Forces and potentials from energy bounds for ¹A′ and ³A′ in LiHeH⁴⁺ (isosceles triangle with apex angle 120°, R = 2 bohr)

Two electrons move in the continuum around fixed nuclei: He and H are each a distance R from Li, at an angle of 120°, where R = 2. In atomic units Ĥ = h₁ + h₂ + 1/r₁₂, with h = −∇²/2 − 2/r_He − 3/r_Li − 1/r_H. Energies omit the nuclear repulsion, 3/2 + 6/2 + 2/3.464 ≈ 5.077. The point group is Cs, with He at (1.53, 0, 0), Li at (−0.44, −0.38, 0) and H at (−1.75, 1.13, 0). In each of the sectors ¹A′ (totally symmetric) and ³A′, the levels are E₀ ≤ E₁ ≤ …, with each multiplet counted once. What does an enclosure of E₀ prove about the exact state?

Bounds are rounded outwards (lower ones and ρ down, upper ones up), and the factor 2λ + 2c − s is rounded up. Relative widths come from the printed numbers.

Certified lower bounds on the levels of h include −6.013 (1a′), −3.835 (2a′), −2.726 (3a′) and −2.365 (4a′). Their sums bound the levels of Ĥ, as the repulsion is positive. Bazley's projection, 1/r₁₂ ≥ (Q r₁₂ Q)⁻¹ with Q spanned by the pairs of 24 orbitals, restores part of it:

sector | some low configurations without repulsion | Bazley's E₀ ≥ | Bazley's E₁ ≥
¹A′ | (1a′)² −12.026, 1a′ 2a′ −9.848, 1a′ 3a′ −8.739 | −10.467 | −9.283
³A′ | 1a′ 2a′ −9.848, 1a′ 3a′ −8.739, 1a′ 4a′ −8.378 | −9.320 | −8.123

A normalized ψ of K correlated Gaussians has λ = ⟨Ĥ⟩ and r = (Ĥ − λ)ψ. Even with half its kinetic energy, h is certified to stay above −11.9. So with T the electrons' kinetic energy and any s > 0, Ĥ + c ≥ (T + s)/2 for c = 23.8 + s/2. Given ρ ≤ E₁ and μ ≥ ⟨r|(Ĥ + c)⁻¹|r⟩, the weighted Temple inequality bounds λ − E₀ by ε = μ(ρ + c)/(ρ − λ). Where Bazley's bound on E₀ is closer, ε is the distance to that. The part χ of ψ orthogonal to the exact state lies above ρ and has ⟨χ|Ĥ − E₀|χ⟩ ≤ ε, so ‖χ‖² ≤ b = ε/(ρ − λ) and ⟨χ|T|χ⟩ ≤ τ = 2ε + (2λ + 2c − s)b. By hydrogen's inequality ⟨χ|1/r|χ⟩ ≤ ‖χ‖‖∇χ‖, its 1/r₁₂ is at most √(bτ), and its Σ1/r over both electrons twice that. For an operator A ≥ 0, √⟨A⟩ obeys the triangle inequality, so the exact mean lies between the two values (√⟨ψ|A|ψ⟩ ± √⟨χ|A|χ⟩)², once the larger is divided by 1 − b. Each step is rounded outwards, with μ covering the rounding of λ, and each ± has one more unit in its last digit for the rounding of the root before it.

¹A′ has ρ = −9.283, s = 5 and c = 26.3. Some smaller bases give:

K | λ | μ | ε | b | τ | √(T in ψ) ± √τ | exact T
32 | −10.3142 | 0.00139 | 0.0230 | 0.0224 | 0.651 | 2.674 ± 0.808 | [3.4, 12.5]
64 | −10.31472 | 0.000158 | 0.00261 | 0.00253 | 0.0735 | 2.674 ± 0.273 | [5.7, 8.8]
128 | −10.314789 | 1.33×10⁻⁵ | 0.000220 | 0.000214 | 0.00622 | 2.6735 ± 0.0790 | [6.73, 7.58]

At K = 256 (42 s), λ = −10.3147939 and μ = 2.10×10⁻⁶. Rounding up, ε = 0.0000347, b = 0.0000347/1.0317939 = 3.37×10⁻⁵, τ = 2·0.0000347 + 26.98·3.37×10⁻⁵ = 0.000979 and √(bτ) = 0.000182.

A | mean in ψ | its root ± √(bound in χ) | exact mean | relative width
T | 7.14784 | 2.6735 ± 0.0314 | [6.98, 7.32] | 4.8%
1/r₁₂ | 1.52708 | 1.2358 ± 0.0136 | [1.493, 1.562] | 4.5%
Σ1/r_He | 1.06267 | 1.0309 ± 0.0192 | [1.023, 1.103] | 7.5%
Σ1/r_Li | 5.28977 | 2.2999 ± 0.0192 | [5.20, 5.38] | 3.4%
Σ1/r_H | 0.99508 | 0.9975 ± 0.0192 | [0.957, 1.034] | 7.7%

³A′ has ρ = −8.123, s = 5 and c = 26.3. Some smaller bases give:

K | λ | μ | ε | b | τ | √(T in ψ) ± √τ | exact T
32 | −9.2956 | 0.00128 | 0.0199 | 0.0170 | 0.533 | 2.574 ± 0.732 | [3.3, 11.2]
64 | −9.29624 | 0.000160 | 0.00248 | 0.00212 | 0.0665 | 2.574 ± 0.259 | [5.3, 8.1]
128 | −9.296308 | 1.99×10⁻⁵ | 0.000309 | 0.000264 | 0.00828 | 2.5736 ± 0.0911 | [6.16, 7.11]

At K = 256 (43 s), λ = −9.2963146 and μ = 3.31×10⁻⁶. Rounding up, ε = 0.0000513, b = 0.0000513/1.1733146 = 4.38×10⁻⁵, τ = 2·0.0000513 + 29.01·4.38×10⁻⁵ = 0.00138 and √(bτ) = 0.000246.

A | mean in ψ | its root ± √(bound in χ) | exact mean | relative width
T | 6.62359 | 2.5736 ± 0.0373 | [6.43, 6.82] | 5.9%
1/r₁₂ | 0.52358 | 0.7236 ± 0.0158 | [0.500, 0.547] | 9.0%
Σ1/r_He | 2.50328 | 1.5822 ± 0.0223 | [2.43, 2.58] | 6.0%
Σ1/r_Li | 3.54513 | 1.8829 ± 0.0223 | [3.46, 3.63] | 4.8%
Σ1/r_H | 0.80154 | 0.8953 ± 0.0223 | [0.762, 0.843] | 10%

The total energy E is E₀ ∈ [λ − ε, λ] plus the centres' own [5.0773, 5.0774]. The virial theorem gives the force on a uniform stretch, −R dE/dR = E + ⟨T⟩:

state | E | E + ⟨T⟩ | dE/dR | the frame tends to
¹A′ | [−5.2376, −5.2373] | [1.7424, 2.0827] | [−1.05, −0.87] | expand
³A′ | [−4.2191, −4.2189] | [2.2109, 2.6011] | [−1.31, −1.10] | expand

The exact means are ordered as follows.
T: ³A′ < ¹A′
1/r₁₂: ³A′ < ¹A′
Σ1/r_He: ¹A′ < ³A′
Σ1/r_Li: ³A′ < ¹A′
Σ1/r_H: ³A′ < ¹A′